Squares of differential operators for a quartic dispersion

(a) On the line, with p = −i d/dx, let H = p⁴ + p² + 4x⁴ + 3x². Enclose E₀, the infimum of ⟨H⟩.
(b) As in (a), with H = p⁴ + p² + 4x⁴ + 6x².

Bounds are rounded outwards (lower ones down, upper ones up). Gaps and percentages come from the rounded numbers as printed.

(a) H is real, so take ψ real. Products are reduced by parts: ∫fψψ′ = −½∫f′ψ², ∫fψ′ψ″ = −½∫f′ψ′² and ∫fψψ″ = ∫(½f″ψ² − fψ′²).

The squares
  ‖ψ″ + (3/4)ψ‖² = ⟨p⁴ − (3/2)p² + 9/16⟩
  4‖x²ψ − (3/8)ψ‖² = ⟨4x⁴ − 3x² + 9/16⟩
  (5/2)‖ψ′ + (3/2)xψ‖² = ⟨(5/2)p² + (45/8)x² − 15/4⟩
  (3/8)‖xψ‖² = ⟨(3/8)x²⟩
add up to ⟨H − 21/8⟩, so E₀ ≥ 21/8 > 2.62.

Mixing xψ′ into the squares does better:
  ‖ψ″ + 2x²ψ + 2xψ′ + ψ‖² = ⟨p⁴ − 4p² + 4x⁴ − 8x² + 3⟩
  5‖ψ′ + (22/15)xψ‖² = ⟨5p² + (484/45)x² − 22/3⟩
  (11/45)‖xψ‖² = ⟨(11/45)x²⟩
These add up to ⟨H − 13/3⟩, so E₀ ≥ 13/3 > 4.33.

The state e^(−3x²/4) has ⟨p⁴⟩ = 27/16, ⟨p²⟩ = 3/4, ⟨x⁴⟩ = 1/3 and ⟨x²⟩ = 1/3, so E₀ ≤ 27/16 + 3/4 + 4/3 + 1 = 229/48 < 4.78.

The state (1 − x²/6)e^(−x²/2) has ⟨p⁴⟩ = 235/164, ⟨p²⟩ = 175/246, ⟨x⁴⟩ = 59/164 and ⟨x²⟩ = 29/82, so E₀ ≤ 235/164 + 175/246 + 59/41 + 87/82 = 2285/492 < 4.65.

So 4.33 ≤ E₀ ≤ 4.65, a gap of 7.0% of the height above the least value of H's Weyl symbol (4.58). Numerically (uncertified) E₀ ≈ 4.579. On the same scale the lower bounds 2.62 and 4.33 miss it by 43% and 5.4%, and the upper bounds 4.78 and 4.65 by 4.4% and 1.6%.

(b) The squares
  ‖ψ″ + ψ‖² = ⟨p⁴ − 2p² + 1⟩
  4‖x²ψ − (1/3)ψ‖² = ⟨4x⁴ − (8/3)x² + 4/9⟩
  3‖ψ′ + (5/3)xψ‖² = ⟨3p² + (25/3)x² − 5⟩
  (1/3)‖xψ‖² = ⟨(1/3)x²⟩
add up to ⟨H − 32/9⟩, so E₀ ≥ 32/9 > 3.55.

Mixing xψ′ into the squares does better:
  ‖ψ″ + 2x²ψ + 2xψ′ + ψ‖² = ⟨p⁴ − 4p² + 4x⁴ − 8x² + 3⟩
  5‖ψ′ + (5/3)xψ‖² = ⟨5p² + (125/9)x² − 25/3⟩
  (1/9)‖xψ‖² = ⟨(1/9)x²⟩
These add up to ⟨H − 16/3⟩, so E₀ ≥ 16/3 > 5.33.

The state e^(−3x²/4) has ⟨p⁴⟩ = 27/16, ⟨p²⟩ = 3/4, ⟨x⁴⟩ = 1/3 and ⟨x²⟩ = 1/3, so E₀ ≤ 27/16 + 3/4 + 4/3 + 2 = 277/48 < 5.78.

The state (1 − x²/5)e^(−x²/2) has ⟨p⁴⟩ = 537/332, ⟨p²⟩ = 127/166, ⟨x⁴⟩ = 105/332 and ⟨x²⟩ = 55/166, so E₀ ≤ 537/332 + 127/166 + 105/83 + 165/83 = 1871/332 < 5.64.

So 5.33 ≤ E₀ ≤ 5.64, a gap of 5.6% of the height above the least value of H's Weyl symbol (5.58). Numerically (uncertified) E₀ ≈ 5.582. On the same scale the lower bounds 3.55 and 5.33 miss it by 36% and 4.5%, and the upper bounds 5.78 and 5.64 by 3.5% and 1.0%.